The mixture A₄B₃C₂ in a three-dimensional trap, with Gaussian forces

Four bosons A of mass 6, three bosons B of mass 1 and two bosons C of mass 6 move in ℝ³, each with p²/2m + ½mx² (ħ = ω = 1). A pair at distance r has V = −0.2 exp(−r²/2.25) for AA, V = 0.2 exp(−r²/2.25) for AB, V = −0.8 exp(−r²/2.25) for AC, V = −0.4 exp(−r²/2.25) for BB, V = 0.8 exp(−r²/2.25) for BC and V = 0.4 exp(−r²/2.25) for CC. E is the ground-state energy.

Bounds, including those on the pairs' levels, are rounded outwards (lower ones down, upper ones up). The gap and percentages come from the printed numbers.

The total mass is 24 + 3 + 12 = 39. Post's identity makes H − 3/2 a sum of pair terms ½wp² + ½kr² + V, with k = mm′/39 and w = (m + m′)²/(39mm′). Bazley's projection certifies their levels.
pair | number | k | w | √(wk) | first order | level ≥
AA | 6 | 12/13 | 4/39 | 0.30769 | 0.4615 − 0.1626 | 0.2979
AB | 12 | 2/13 | 49/234 | 0.17949 | 0.2692 + 0.1069 | 0.3697
AC | 8 | 12/13 | 4/39 | 0.30769 | 0.4615 − 0.6503 | −0.2033
BB | 3 | 1/39 | 4/39 | 0.05128 | 0.0769 − 0.1541 | −0.1441
BC | 6 | 2/13 | 49/234 | 0.17949 | 0.2692 + 0.4275 | 0.5877
CC | 1 | 12/13 | 4/39 | 0.30769 | 0.4615 + 0.3251 | 0.7818
So E ≥ 1.5 + 6 × 0.2979 + 12 × 0.3697 − 8 × 0.2033 − 3 × 0.1441 + 6 × 0.5877 + 0.7818 = 9.9731.

The internal kinetic energy of A₄, B₃ and C₂ can be reshared, since any normalized mix of pᵢ − P/N, pⱼ − P′/N′ and two species' relative momentum is conjugate to r, with P and P′ their total momenta. A share s from N bosons of total mass M gives like pairs w = 4s/M, and n unlike pairs √w = Σ√(s(N − 1)²/Mn) + √((M + M′)²/39MM′n). A gives 0.569 (was 8/13) to AA, 0.04 (was 1/13) to AB and 0.391 (was 4/13) to AC; B gives 0.533 (was 8/13) to AB, 0.343 (was 1/13) to BB and 0.124 (was 4/13) to BC; C gives 0.798 (was 8/13) to AC, 0.019 (was 1/13) to BC and 0.183 (was 4/13) to CC (1.2 s to optimize).
pair | w, rounded down | √(wk) | first order | level ≥
AA | 0.569 × 1/6 ≥ 0.094833 | 0.29587 | 0.4438 − 0.1638 | 0.2790
AB | [√(0.04 × 1/32) + √(0.533 × 1/9) + √(9/416)]² ≥ 0.18130 | 0.1670 | 0.2505 + 0.1108 | 0.3546
AC | [√(0.391 × 3/64) + √(0.798 × 1/96) + √(3/208)]² ≥ 0.12016 | 0.33304 | 0.4996 − 0.6400 | −0.1556
BB | 0.343 × 4/3 ≥ 0.45733 | 0.10829 | 0.1624 − 0.0820 | 0.0497
BC | [√(0.124 × 2/9) + √(0.019 × 1/72) + √(25/936)]² ≥ 0.11949 | 0.1356 | 0.2034 + 0.4873 | 0.5507
CC | 0.183 × 1/3 ≥ 0.061000 | 0.23729 | 0.3559 + 0.3401 | 0.6916
Now E ≥ 1.5 + 6 × 0.2790 + 12 × 0.3546 − 8 × 0.1556 + 3 × 0.0497 + 6 × 0.5507 + 0.6916 = 10.3293.

From above take exp(−½Σar²), with a = 0.99 for AA, 0.12 for AB, 1.2 for AC, 0.066 for BB, 0.045 for BC and 0.84 for CC. A pair has ⟨r²⟩ = (3/2)R and ⟨exp(−r²/2.25)⟩ = (1 + R/2.25)^(−3/2), where R is its resistance in a network of conductances a. Modes within A have stiffness 4 × 0.99 + 3 × 0.12 + 2 × 1.2 = 6.72, within B have stiffness 4 × 0.12 + 3 × 0.066 + 2 × 0.045 = 0.768 and within C have stiffness 4 × 1.2 + 3 × 0.045 + 2 × 0.84 = 6.615. Energies are rounded up.
pair | R | (3/4)a(1/m + 1/m′) | (3/4)kR | ⟨V⟩ | all such pairs
AA | 2/6.72 ≈ 0.29762 | 0.24750 | 0.20605 | −0.16599 | 1.72536
AB | (3/4)/6.72 + (2/3)/0.768 + 1/1.703 ≈ 1.567 | 0.10500 | 0.18081 | 0.09052 | 4.51596
AC | (3/4)/6.72 + (1/2)/6.615 + 1/9.827 ≈ 0.28895 | 0.30000 | 0.20005 | −0.66739 | −1.33872
BB | 2/0.768 ≈ 2.6042 | 0.09900 | 0.05009 | −0.12622 | 0.06861
BC | (2/3)/0.768 + (1/2)/6.615 + 1/1.5222 ≈ 1.6006 | 0.03938 | 0.18469 | 0.35734 | 3.48846
CC | 2/6.615 ≈ 0.30234 | 0.21000 | 0.20932 | 0.33108 | 0.75040
With the centre of mass, E ≤ 10.7101.

So 10.3293 ≤ E ≤ 10.7101. The gap 0.3808 is 3.7% of the trial state's Σ|⟨V⟩| = 10.3, and resharing closed 48% of Post's. Gaussians of the unrounded widths overshoot the reshared levels by totals of 0.0002 for AA, 0.0421 for AB, 0.0012 for AC, 0.0176 for BB, 0.2839 for BC and 0.0001 for CC, leaving 0.0357 for the trial state's extra kinetic energy and rounding. Attraction wins, as E is below the free 13.5.

Changing only AB gives:
V for AB | A's share to AB | Post | reshared | upper
−0.2 exp(−r²/2.25) | 0.086 | 7.417 | 7.760 | 8.356
0.1 exp(−r²/2.25) | 0.05 | 9.389 | 9.729 | 10.154
0.4 exp(−r²/2.25) | 0.026 | 11.012 | 11.414 | 11.757